An electron in a fourfold-symmetric island with 14 facets

In nm, the crystal is cut out by z ≥ 0, z ≤ 6, x + y ≤ 7, x + z ≤ 7 and 2x + z ≤ 13, with their images under x → −x, y → −y and x ↔ y. Bound the lowest eigenvalue λ of the continuum −∇² with hard walls, and the confinement energy 38.1λ/m meV for an effective mass of m = 0.04 electron masses.

Bounds are rounded outwards (lower ones down, upper ones up). Gaps, percentages and energies in meV come from the printed bounds.

facet | copies | corners | area | distance from (0, 0, 3) | copies×area/distance
z = 0 | 1 | (−13/2, −1/2, 0), (−1/2, −13/2, 0), (1/2, −13/2, 0), (13/2, −1/2, 0), (13/2, 1/2, 0), (1/2, 13/2, 0), (−1/2, 13/2, 0), (−13/2, 1/2, 0) | 97 | 3 | 97/3
z = 6 | 1 | (−1, −1, 6), (1, −1, 6), (1, 1, 6), (−1, 1, 6) | 4 | 3 | 4/3
x + y = 7 | 4 | (6, 1, 1), (13/2, 1/2, 0), (1/2, 13/2, 0), (1, 6, 1), (7/2, 7/2, 7/2) | 47√2/4 | 7√2/2 | 94/7
x + z = 7 | 4 | (6, −1, 1), (6, 1, 1), (7/2, 7/2, 7/2), (1, 1, 6), (1, −1, 6), (7/2, −7/2, 7/2) | 45√2/2 | 2√2 | 45
2x + z = 13 | 4 | (13/2, −1/2, 0), (13/2, 1/2, 0), (6, 1, 1), (6, −1, 1) | 3√5/4 | 2√5 | 3/2

The volume is 97 + 4 + 329/3 + 120 + 10 = 1022/3, and a ball of that volume has a lower level (Faber–Krahn), so λ ≥ 0.5257. A trial state that is constant on scaled copies of the surface gives λ ≤ π²Σ(area/distance)/(3×volume) ≈ π²×93.595/(3×340.67), at most 0.9039.

The section at height z has the area S = 97 − 2z − z² for 0 ≤ z ≤ 1, 98 − 4z² for 1 ≤ z ≤ 7/2 and 196 − 56z + 4z² for 7/2 ≤ z ≤ 6. By Faber–Krahn in the plane it costs at least V = (2.4048255…)²π/S, so the lowest level of −f″ + Vf is a lower bound. With each slab's least V, integrate −f″ + Vf = 0.593f downwards from f(6) = 0:

down to z | largest S | V ≥ | −f′/f
5.6 | 7.840 | 2.31 | 2.72
5.2 | 12.96 | 1.40 | 1.48
4.8 | 19.36 | 0.938 | 1.02
4.4 | 27.04 | 0.671 | 0.749
4 | 36.00 | 0.504 | 0.548
3.6 | 46.24 | 0.392 | 0.382
3.2 | 57.04 | 0.318 | 0.234
2.8 | 66.64 | 0.272 | 0.095
2.4 | 74.96 | 0.242 | −0.047
2 | 82.00 | 0.221 | −0.202
1.6 | 87.76 | 0.207 | −0.393
1.2 | 92.24 | 0.196 | −0.661
0.8 | 94.76 | 0.191 | −1.13
0.4 | 96.04 | 0.189 | −2.41
0 | 97.00 | 0.187 | −175

With no node, λ ≥ 0.593. Among states even under x → −x and y → −y, Liu's Crouzeix–Raviart bound (13872 faces) puts the first two levels above 0.641 and 1.3. Given the second, Lehmann–Goerisch turns each Ritz upper bound into a lower one, here with polynomials on 108 tetrahedra:

degree | functions | lower | upper | gap/upper | time
2 | 125 | 0.683 | 0.729 | 6.3% | 20 ms
3 | 441 | 0.7063 | 0.7074 | 0.16% | 40 ms
4 | 1070 | 0.70685 | 0.70701 | 0.023% | 0.1 s
6 | 3699 | 0.706931 | 0.706951 | 0.0028% | 0.7 s

With 0.706931 ≤ λ ≤ 0.706951, the energy is 673.351 to 673.371 meV, of which Faber–Krahn proves 74% and the slices 84%. The lowest level that is odd under x → −x lies in [1.18736, 1.18795], by the same method, so it is 457.58 to 458.18 meV higher.